Bazley's bounds for two electrons in a three-dimensional trap, with screened Coulomb repulsion

Two electrons in ℝ³ have H = ½(p₁² + p₂² + r₁² + r₂²) + V in oscillator units, with V = 20/(r + r³) at distance r. E is the second level with relative angular momentum 4 (a singlet) and an unexcited centre of mass.

Bounds are rounded outwards (lower ones down, upper ones up). Gaps and other percentages come from the printed numbers.

Write the state as f(r) times the free r⁴ exp(−r²/4). On f, H = 7 + K + V, and means ⟨…⟩ have the weight r¹⁰ exp(−r²/2). Here Krᵏ = k rᵏ − k(k + 9) rᵏ⁻², so Kr² = −22 + 2r² and Kr⁴ = −52r² + 4r⁴. ⟨Krᵏ⟩ = 0 and ⟨r⟩ = μ = (256/63)√(2/π) ≈ 3.242198 give ⟨r²⟩ = 11, ⟨r³⟩ = 12μ, ⟨r⁴⟩ = 143, ⟨r⁵⟩ = 168μ, ⟨r⁶⟩ = 2145, ⟨r⁷⟩ = 2688μ, ⟨r⁸⟩ = 36465, ⟨r⁹⟩ = 48384μ and ⟨r¹¹⟩ = 967680μ.

K has eigenfunctions f₀ = 1, f₁ = 1 − (1/11)r² and f₂ = 1 − (2/11)r² + (1/143)r⁴, at 0, 2 and 4, and ⟨f₁²⟩ = ⟨1 − (2/11)r² + (1/121)r⁴⟩ = 1 − 2 + 13/11 = 2/11 and ⟨f₂²⟩ = ⟨1 − (4/11)r² + (74/1573)r⁴ − (4/1573)r⁶ + (1/20449)r⁸⟩ = 1 − 4 + 74/11 − 60/11 + 255/143 = 8/143. If P projects on the first n, Schwarz's inequality gives Bazley's V ≥ P(PV⁻¹P)⁻¹P. K plus this smaller operator is an n × n matrix with all other levels untouched, so its levels are lower bounds. V⁻¹ = (r + r³)/20 needs
⟨f₀|r + r³|f₀⟩ = ⟨r + r³⟩ = μ + 12μ = 13μ
⟨f₀|r + r³|f₁⟩ = ⟨r + (10/11)r³ − (1/11)r⁵⟩ = μ + (120/11)μ − (168/11)μ = −(37/11)μ
⟨f₁|r + r³|f₁⟩ = ⟨r + (9/11)r³ − (21/121)r⁵ + (1/121)r⁷⟩ = μ + (108/11)μ − (3528/121)μ + (2688/121)μ = (469/121)μ
⟨f₀|r + r³|f₂⟩ = ⟨r + (9/11)r³ − (25/143)r⁵ + (1/143)r⁷⟩ = μ + (108/11)μ − (4200/143)μ + (2688/143)μ = (35/143)μ
⟨f₁|r + r³|f₂⟩ = ⟨r + (8/11)r³ − (392/1573)r⁵ + (36/1573)r⁷ − (1/1573)r⁹⟩ = μ + (96/11)μ − (65856/1573)μ + (96768/1573)μ − (48384/1573)μ = −(167/121)μ
⟨f₂|r + r³|f₂⟩ = ⟨r + (7/11)r³ − (498/1573)r⁵ + (70/1573)r⁷ − (51/20449)r⁹ + (1/20449)r¹¹⟩ = (35149/20449)μ.
Normalized, V⁻¹ ≈ [[2.107, −1.279, 0.1678], [−1.279, 3.456, −2.218], [0.1678, −2.218, 4.981]], which is inverted before rounding.
For n = 2, inverting and adding K gives [[0.612, 0.226], [0.226, 2.373]], with second eigenvalue 1.4925 + √(0.8805² + 0.226²) ≈ 2.402 < 4, so E − 7 ≥ 2.401.
For n = 3, inverting and adding K gives [[0.6604, 0.3222, 0.1213], [0.3222, 2.5624, 0.2397], [0.1213, 0.2397, 4.3034]], with second eigenvalue 2.578 < 6, so E − 7 ≥ 2.577.

Rayleigh–Ritz in the same functions gives upper bounds. Here are the bounds on E − 7, with gaps relative to V's shift of this level, about 0.653.
n | lower | upper | gap
2 | 2.401 | 2.830 | 66%
3 | 2.577 | 2.671 | 14%
4 | 2.627 | 2.658 | 4.7%
8 | 2.6520 | 2.6531 | 0.17%
16 | 2.652957 | 2.652972 | 0.0023%
32 | 2.65297079 | 2.65297094 | 2.3×10⁻⁵%
The last step divides the gap by 0.0023/(2.3×10⁻⁵) ≈ 100 ≈ 2^6.6, and 91% of the rest is the lower bound's, measured from the middle of the final enclosure. Even functions miss the cusp f′(0)/f(0) = 2. Inner projections and Rayleigh–Ritz on 12 powers of r, odd ones included (60 ms), give 2.6529709251 ≤ E − 7 ≤ 2.6529709276. Altogether 9.6529709251 ≤ E ≤ 9.6529709276.